Glauber dynamics of the Ising ferromagnet in a field on the cubic lattice

Every site of the cubic lattice (each site has 6 neighbours) has a spin + or −. A configuration's weight has a factor 3/2 per bond with equal spins and 5 per +. At rate 1 each site is redrawn given the rest. Bound the generator's least nonzero decay rate Δ, for all large periodic systems whose sides are multiples of 6 cells.

All bounds and ranges are rounded outwards (lower limits down, upper ones up). The percentage width comes from the printed bounds.

Dobrushin's bound. A one-site difference between two coupled copies heals at rate 1. It spreads to a neighbour no faster than its influence, the total variation by which it changes that neighbour's law. So Δ ≥ 1 − Σ influence. Throughout, outside neighbours are treated as independent, even if shared or adjacent, which only adds cases. A site's law, as one neighbour (the partner) changes, with one row for each value of its odds:
other neighbours | odds +:− without the partner | P(+) if the partner is +, − | influence (decimals rounded up)
+++++ | 1215:32 | 3645/3709, 405/421 | 0.0208
++++− | 135:8 | 405/421, 45/49 | 900/20629
+++−− | 15:2 | 45/49, 5/6 | 25/294
++−−− | 10:3 | 5/6, 20/29 | 25/174
+−−−− | 40:27 | 20/29, 80/161 | 900/4669
−−−−− | 160:243 | 80/161, 320/1049 | 0.1919
With the largest influences rounded up, 1 − (6·0.1928) is about −0.16, so it fails.

Pairs. Minus the generator is a sum H of projectors hₓ = 1 − (conditional average over site x), which commute unless adjacent, so H² ≥ H + Σ{h,h′} over bonds. Also {h,h′} ≥ −c(h + h′), with c the two sites' maximal correlation given the rest. The largest distinct values:
their odds without each other | joint weights | c²
40:27, 40:27 | [[1600,720], [720,729]] | 648000²/(2320·1449·2320·1449) = 0.03716
So the largest c equals the largest influence, and this gains nothing on Dobrushin.

The coefficient of h may depend on the other sites, which h leaves alone. An exact check shows {h,h′} + ah + a′h′ ≥ 0 with these a, listed by the site's odds without its partner, for partner +, −:
1215:32 → 0.11, −0.035; 135:8 → 0.139, −0.036; 160:243 → 0.608, 0.11; 15:2 → 0.183, −0.032; 40:27 → 0.375, 0.011; 10:3 → 0.252, −0.022
Over its bonds, a site's a add up to 6·0.11 = 0.66 amid ++++++; −0.035 + 5·0.139 = 0.66 amid +++++−; −2·0.036 + 4·0.183 = 0.66 amid ++++−−; −3·0.032 + 3·0.252 = 0.66 amid +++−−−; 2·0.375 − 4·0.022 = 0.662 amid ++−−−−; 0.608 + 5·0.011 = 0.663 amid +−−−−−; 6·0.11 = 0.66 amid −−−−−−. The largest possible sum is 0.663, so Δ ≥ 0.337.

Clusters. A semidefinite program shares the products in H² among the bonds and the connected sets of k sites, so that each set's Σb{h,h′} + Σah is ≥ 0 for every boundary. Then Δ ≥ 1 − Σa, summed over the sets that contain a site.
k | shapes | boundary cases | Δ ≥ (each a constant) | Δ ≥ (each a depends on the neighbours) | unknowns in the latter | seconds
2 | 1 | 21 | fails (≈ −0.16) | 0.342 | 12 | 0.02
3 | 1 | 126 | fails (≈ −0.16) | 0.459 | 41 | 0.2
4 | 3 | 830 | fails (≈ −0.13) | 0.569 | 95 | 8
Without the positive products of non-neighbours, k = 4 gives 0.397.

Upper bound. Δ ≤ ⟨H²⟩/⟨H⟩ for any test function. Take Σεₓuₓ, with u = 1, −1 on +, − and ε of one sign. With dₓ = hₓuₓ, the ratio is 1 + 2Σ_bonds Re(ε*ε′)⟨dd′⟩/Σ_sites |ε|²⟨d²⟩. Each average lies between its extremes over all boundary conditions of a surrounding patch:
patch | ⟨d²⟩ | ⟨dd′⟩ | Δ ≤
12 sites (0.02 s) | 0.076 to 0.39 | −0.0464 to −0.0017 | 0.974
14 sites (0.03 s) | 0.076 to 0.31 | −0.0337 to −0.0017 | 0.968
20 sites (2 s) | 0.077 to 0.159 | −0.0134 to −0.0017 | 0.936
Per cell, the last is 1 + (−6·0.0017)/(0.159). So 0.569 ≤ Δ ≤ 0.936, a width of 39% of the upper bound.